22 + 12 + 2 unequal charges on the sphere S² with the inverse-cube repulsion 1/r³

36 classical particles lie on the unit sphere in ℝ³: 22 of kind A with charge q = 1, 12 of kind B with charge q = 2 and 2 of kind C with charge q = 4. A pair at chord distance r has the energy qq′ times 1/r³. Enclose the lowest total energy E₀.

Bounds are rounded outwards (lower ones down, upper ones up). Unless stated otherwise, gaps come from the printed bounds, and shares of the gap are rounded so that they add up.

With t = x·y = 1 − r²/2, two unit charges have f(t) = 1/(2 − 2t)^(3/2). The zonal polynomials of S² are P₁ = t, P₂ = (3t² − 1)/2, P₃ = (5t³ − 3t)/2, P₄ = (35t⁴ − 30t² + 3)/8, … By the addition theorem, Σ_ij z_i z_j P_k(t_ij) ≥ 0 for any weights z.

First take z = q. Then any h = Σ c_k P_k ≤ f with c₁, c₂, … ≥ 0 gives E₀ ≥ [2916c₀ − 102h(1)]/2, as Σq = 54 and Σq² = 102. That is the Delsarte–Yudin problem for M = 486/17 ≈ 28.588 equal particles. If their low multipoles vanished, a particle's partners would have Σ t^j = M⟨t^j⟩ − 1, with the uniform average ⟨t^j⟩, that is −1, 8.5294, −1, 4.7176, −1, 3.084, … The best h of degree m touches f at the nodes t of their Gauss or Radau rule, with weights w, and proves 51 Σ w f. The table skips some m, and uses the unrounded t and w.
m | t (w) | f(t) | lower bound
1 | −0.036 (27.59) | 0.3352 | 471
2 | −1 (6.87), 0.283 (20.72) | 0.1250, 0.5826 | 659
3 | −0.596 (13.68), 0.514 (13.9) | 0.1754, 1.044 | 862
4 | −1 (3.02), −0.324 (13.97), 0.618 (10.6) | 0.1250, 0.2321, 1.495 | 992
5 | −0.788 (7.48), −0.056 (12.04), 0.691 (8.06) | 0.1479, 0.3257, 2.057 | 1102
8 | −1 (0.89), −0.777 (5.17), −0.311 (7.83), 0.261 (8.07), 0.755 (5.62) | 0.1250, 0.1492, 0.2355, 0.5564, 2.908 | 1202

A single h touches f at the same t for all pairs, whatever their charges. Instead give pairs of the kinds a and b their own h_ab = c_ab + Σ G_k[a, b] P_k ≤ f. If the matrices G_k are positive semidefinite, each multipole term T_k = ½ Σ_ij q_i q_j G_k[a_i, a_j] P_k(t_ij) is nonnegative, and E is a constant plus Σ_pairs qq′(f − h_ab) + Σ T_k. A certificate of degree 3, checked in interval arithmetic, is
h_AA = 0.73 + 1.49 P₁ + 1.23 P₂ + 0.8 P₃
h_AB = 0.726 + 1.39 P₁ + 1.11 P₂ + 0.66 P₃
h_AC = 0.707 + 1.25 P₁ + 0.94 P₂ + 0.5 P₃
h_BB = 0.715 + 1.31 P₁ + 1.01 P₂ + 0.57 P₃
h_BC = 0.691 + 1.17 P₁ + 0.85 P₂ + 0.42 P₃
h_CC = 0.66 + 1.05 P₁ + 0.72 P₂ + 0.32 P₃
The G_k pass an exact positivity test, with determinants 4.0×10⁻⁶, 1.3×10⁻⁵, 0.00011. The constant is qq′c_ab for each pair, less ½q² Σ_k G_k[a, a] for each particle:
E₀ ≥ 231 × 0.73 + 528 × 0.726 + 176 × 0.707 + 264 × 0.715 + 192 × 0.691 + 16 × 0.66 − 11 × 3.52 − 24 × 2.89 − 16 × 2.09 = 866.862.

Semidefinite programs give the best certificates. The middle columns are the dual optimum's nearest shell with at least 0.05 partners, as t (partners), and are uncertified.
degree | A around A | A around B | A around C | B around B | B around C | C around C | lower bound | seconds
1 | −0.004 (21) | −0.022 (22) | −0.059 (22) | −0.041 (11) | −0.079 (12) | −0.117 (1) | 472 | 0.08
2 | 0.327 (15.71) | 0.301 (15.95) | 0.253 (18.7) | 0.275 (8.63) | 0.225 (8.85) | 0.171 (0.19) | 661 | 0.1
3 | 0.566 (11.23) | 0.535 (10.18) | 0.478 (11.93) | 0.503 (6.19) | 0.442 (5.7) | 0.375 (0.49) | 869 | 0.1
6 | 0.794 (5.71) | 0.756 (4.22) | 0.682 (5.62) | 0.712 (3.31) | 0.628 (3.69) | 0.518 (0.07) | 1204 | 0.4
10 | 0.848 (2.19) | 0.801 (4.48) | 0.744 (7.46) | 0.741 (2.11) | 0.28 (6.17) | 0.184 (0.28) | 1295.9 | 0.7
16 | 0.845 (1.99) | 0.805 (4.7) | 0.746 (7.27) | 0.754 (1.58) | 0.301 (7.11) | −0.786 (1) | 1299.11 | 1.1
24 | 0.845 (1.96) | 0.805 (4.72) | 0.747 (7.27) | 0.753 (1.55) | 0.304 (7.1) | −0.754 (1) | 1299.32 | 2.4

The best of 800 numerical descents (point group C1) has its nearest pairs in these ranges (up to four in a row).
pairs | t (partners) | energy of all such pairs
A around A | 0.87 to 0.76 (3.18), 0.68 to 0.27 (5), 0.2 to −0.42 (6.55), −0.48 to −0.98 (6.27) | 291.020
A around B | 0.83 to 0.75 (3.17), 0.54 to −0.98 (18.83) | 486.522
A around C | 0.77 to 0.7 (5), 0.43 to 0.29 (5.5), 0.14 to −0.22 (6), −0.29 to −0.31 (1) | 166.562
B around B | 0.78 to 0.74 (2.5), 0.44 to 0.34 (1.67), 0.27 (0.17), 0.2 to 0.12 (1.5) | 248.912
B around C | 0.7 to 0.68 (2), 0.3 to 0.27 (2), 0.13 (0.5), 0.07 (0.5) | 109.828
C around C | −0.28 (1) | 3.909
So 1299.32 ≤ E₀ ≤ 1306.76. Relative to the upper bound, the gap is 8.0% with a single h of degree 8, and with matrices 64% at degree 1, 49% at 2, 33% at 3, 7.9% at 6, 0.83% at 10, 0.59% at 16 and 0.57% at 24.

From unrounded values, the last gap comes from f − h on AA pairs (19%), T₂ (15%), f − h on AB pairs (9%), f − h on BC pairs (8%) and other terms, each no larger (49% in all). In the degree-24 certificate, the top eigenvectors of G₁, G₂, …, times the charges, weight a C 2.73, 2.41, 2.06, 1.68, 1.27, 0.84, 0.36, −0.16 times as much as an A, against the charge ratio 4.